Free energy of a five-colour plaquette model on the square lattice

Each site of the infinite square lattice has one of the colours a, b, c, d, e. Counting the distinct colours in it, each 2×2 block has Boltzmann weight 2 with two colours; 1 with three colours; and is otherwise forbidden. Bound κ = lim Z^(1/N), where Z sums these weights on a rectangle of N sites with free boundaries. The free energy per site is −kT ln κ.

Bounds are rounded outwards (lower ones down, upper ones up). Gaps and percentages come from the printed numbers.

Let λₙ and μₙ be the growth factors of Z per row on an open strip and on a cylinder, with rows of n sites. Building Z column by column instead uses a matrix S that is symmetric, because the weights are mirror symmetric. Rayleigh's principle for S, with half of a strip as trial vector, gives κ^(n−m) ≥ λₙ/λₘ for odd m < n, and tr Sⁿ gives κⁿ ≤ μₙ for even n (Calkin–Wilf).

Each growth factor is the top eigenvalue of a transfer matrix T. Rows equivalent under spatial symmetry or any permutation of the states form one class. Entry (i, j) sums the weights of all rows of class j that can follow one of class i. Rows that are forbidden, or that nothing can follow, are left out.

Strip of 1, on a alone: λ₁ = 5.
Strip of 2, on aa, ab: T = [8 28; 7 16], so λ₂ = 12 + 2√53 ≈ 26.560.
Cylinder of 2, joined both ways round, on aa, ab: T = [16 44; 11 20], so μ₂ = 18 + 2√122 ≈ 40.091.
Strip of 3, on aaa, aab, aba, abc: T = [16 80 44 120; 10 63 26 69; 11 52 20 42; 10 46 14 39] maps (47, 31, 24, 21) to (6808, 4496, 3491, 3051), so 6808/47 ≤ λ₃ ≤ 3491/24. Numerically, λ₃ ≈ 145.14.
Cylinder of 3, on aaa, aab, abc: T = [32 168 168; 14 112 60; 14 60 40] maps (57, 30, 19) to (10056, 5298, 3358), so 10056/57 ≤ μ₃ ≤ 3358/19. Numerically, μ₃ ≈ 176.60.
Cylinder of 4, on aaaa, aaab, aabb, aabc, abab, abac, abcd: T = [64 448 96 960 140 624 408; 28 257 116 480 62 255 138; 12 232 126 396 56 222 108; 20 160 66 291 20 110 100; 35 248 112 240 44 132 24; 26 170 74 220 22 97 54; 17 92 36 200 4 54 88] maps (43, 22, 19, 13, 16, 12, 8) to (39904, 20458, 17586, 11857, 14689, 11072, 7455), so 11857/13 ≤ μ₄ ≤ 7455/8. Numerically, μ₄ ≈ 922.65.

Each eigenvalue lies between a Rayleigh quotient and the largest ratio (Tv)ᵢ/vᵢ of a positive vector (Collatz–Wielandt), and what follows uses those enclosures unrounded, or the exact values. The table takes the best m, and gives the least gap so far in ln κ over the estimated entropy, Δ ≈ 1.3 per site. The time at n = 5 includes finding μ₅.
n | m | κ ≥ | κ ≤ | gap/Δ | time
2 | 1 | 5.3120 | 6.3318 | 14% | <0.01 s
3 | 1 | 5.3878 | – | 12% | <0.01 s
4 | 3 | 5.4527 | 5.5114 | 0.82% | 0.02 s
5 | 3 | 5.4537 | – | 0.81% | 0.1 s
6 | 5 | 5.4546 | 5.4610 | 0.090% | 0.6 s
7 | 5 | 5.4546 | – | 0.090% | 0.7 s
8 | 7 | 5.45465 | 5.45552 | 0.012% | 23 s

Parity matters here: λ₃/λ₂ = 5.4647 exceeds κ.

Altogether 1.69646 ≤ ln κ ≤ 1.69663. Averaging each interaction independently, like Pauling, gives κ ≈ 5 × 128/125 = 5.1200, whose logarithm lies 4.9% of Δ below the lower bound.